Anticommutation bounds for the Kitaev model in a field on a trivalent cage of 2 triangles, 1 quadrilateral, 4 pentagons and 2 hexagons

With Pauli matrices X, Y, Z on 14 sites, H is the sum of
3XᵢXⱼ on i–j = 1–6, 2–3, 4–5, 7–12, 8–9, 10–11, 13–14
YᵢYⱼ on i–j = 1–3, 2–13, 4–14, 5–6, 7–8, 9–10, 11–12
3ZᵢZⱼ on i–j = 1–2, 3–4, 5–8, 6–7, 9–11, 10–14, 12–13
−Zᵢ on every site
Bound its lowest eigenvalue E₀.

Bounds, including those on the stars' eigenvalues, are rounded outwards (lower ones down, upper ones up). Percentages come from the printed bounds.

The 35 terms alone give E₀ ≥ −14×3 − 21×1 = −63. If strings P anticommute in pairs, (Σ cP)² = Σ c². Split H into such groups, and add up their minima:
  3X₁X₆ + Y₅Y₆ + 3Z₆Z₇ ≥ −√19
  3X₂X₃ + Y₁Y₃ + 3Z₁Z₂ ≥ −√19
  3X₄X₅ + Y₄Y₁₄ + 3Z₃Z₄ ≥ −√19
  3X₇X₁₂ + Y₁₁Y₁₂ + 3Z₁₂Z₁₃ ≥ −√19
  3X₈X₉ + Y₇Y₈ + 3Z₅Z₈ ≥ −√19
  3X₁₀X₁₁ + Y₉Y₁₀ + 3Z₉Z₁₁ ≥ −√19
  3X₁₃X₁₄ + 3Z₁₀Z₁₄ ≥ −√18
  Y₂Y₁₃ − Z₂ ≥ −√2
  the 13 terms left, one by one, ≥ −13
So E₀ ≥ −6×√19 − √18 − √2 − 13×1 ≥ −44.811.

Halving some terms between two groups does better:
  1.5X₁X₆ + 0.5Y₁Y₃ + 3Z₁Z₂ ≥ −√11.5
  1.5X₁X₆ + 0.5Y₅Y₆ + 3Z₆Z₇ ≥ −√11.5
  1.5X₂X₃ + 0.5Y₁Y₃ + 3Z₃Z₄ ≥ −√11.5
  1.5X₂X₃ + 0.5Y₂Y₁₃ − Z₂ ≥ −√3.5
  1.5X₄X₅ + 0.5Y₄Y₁₄ − Z₄ ≥ −√3.5
  1.5X₄X₅ + 0.5Y₅Y₆ + 3Z₅Z₈ ≥ −√11.5
  1.5X₇X₁₂ + 0.5Y₇Y₈ − Z₇ ≥ −√3.5
  1.5X₇X₁₂ + 0.5Y₁₁Y₁₂ + 3Z₁₂Z₁₃ ≥ −√11.5
  1.5X₈X₉ + 0.5Y₇Y₈ − Z₈ ≥ −√3.5
  1.5X₈X₉ + 0.5Y₉Y₁₀ − Z₉ ≥ −√3.5
  1.5X₁₀X₁₁ + 0.5Y₉Y₁₀ + 3Z₉Z₁₁ ≥ −√11.5
  1.5X₁₀X₁₁ + 0.5Y₁₁Y₁₂ − Z₁₁ ≥ −√3.5
  1.5X₁₃X₁₄ + 0.5Y₂Y₁₃ − Z₁₃ ≥ −√3.5
  1.5X₁₃X₁₄ + 0.5Y₄Y₁₄ + 3Z₁₀Z₁₄ ≥ −√11.5
  the 7 terms left, one by one, ≥ −7
So E₀ ≥ −7×√11.5 − 7×√3.5 − 7×1 ≥ −43.834.

Or split H into stars, each with the field on a site and half of each of its bonds. Their lowest eigenvalues are at least −2.959 for {1…14}, so E₀ ≥ −41.426.

From above, take a stabilizer state with X₁X₆ = X₂X₃ = X₄X₅ = X₇X₁₂ = X₈X₉ = X₁₀X₁₁ = X₁₃X₁₄ = −1. The other 28 terms average 0, as each anticommutes with one of these (Y₁Y₃ with X₁X₆, Y₂Y₁₃ with X₂X₃, Y₄Y₁₄ with X₄X₅, Y₅Y₆ with X₁X₆, Y₇Y₈ with X₇X₁₂, Y₉Y₁₀ with X₈X₉, Y₁₁Y₁₂ with X₇X₁₂, Z₁Z₂ with X₁X₆, …). So E₀ ≤ −7×3 = −21.

A Lanczos vector on 16,384 states certifies E₀ ≤ −28.57512. Relative to that upper bound, the groups are 53% off, the stars 45% and the stabilizer state 27%. A moment bound minimizes ⟨H⟩ requiring only ⟨O†O⟩ ≥ 0, for O in the span of 1 and:
  the 42 single Paulis (191 moments after symmetry): E₀ ≥ −49.001, 71% off
  the 35 terms, knowing only which anticommute (Lovász): E₀ ≥ −41.413, 45% off
  the terms, with their true products (539 moments): E₀ ≥ −31.639, 11% off
  + all strings on a site or bond (3262 moments, 8 s): E₀ ≥ −30.823, 7.9% off
  + products of touching terms (4835 moments, 27 s): E₀ ≥ −29.126, 1.9% off

Uncertified means of each type of term:
term | Lovász | last relaxation | a ground state
XX | −0.507 | −0.662 | −0.662
YY | −0.169 | −0.253 | −0.220
ZZ | −0.845 | −0.562 | −0.562
Z | 0.845 | 0.118 | 0.096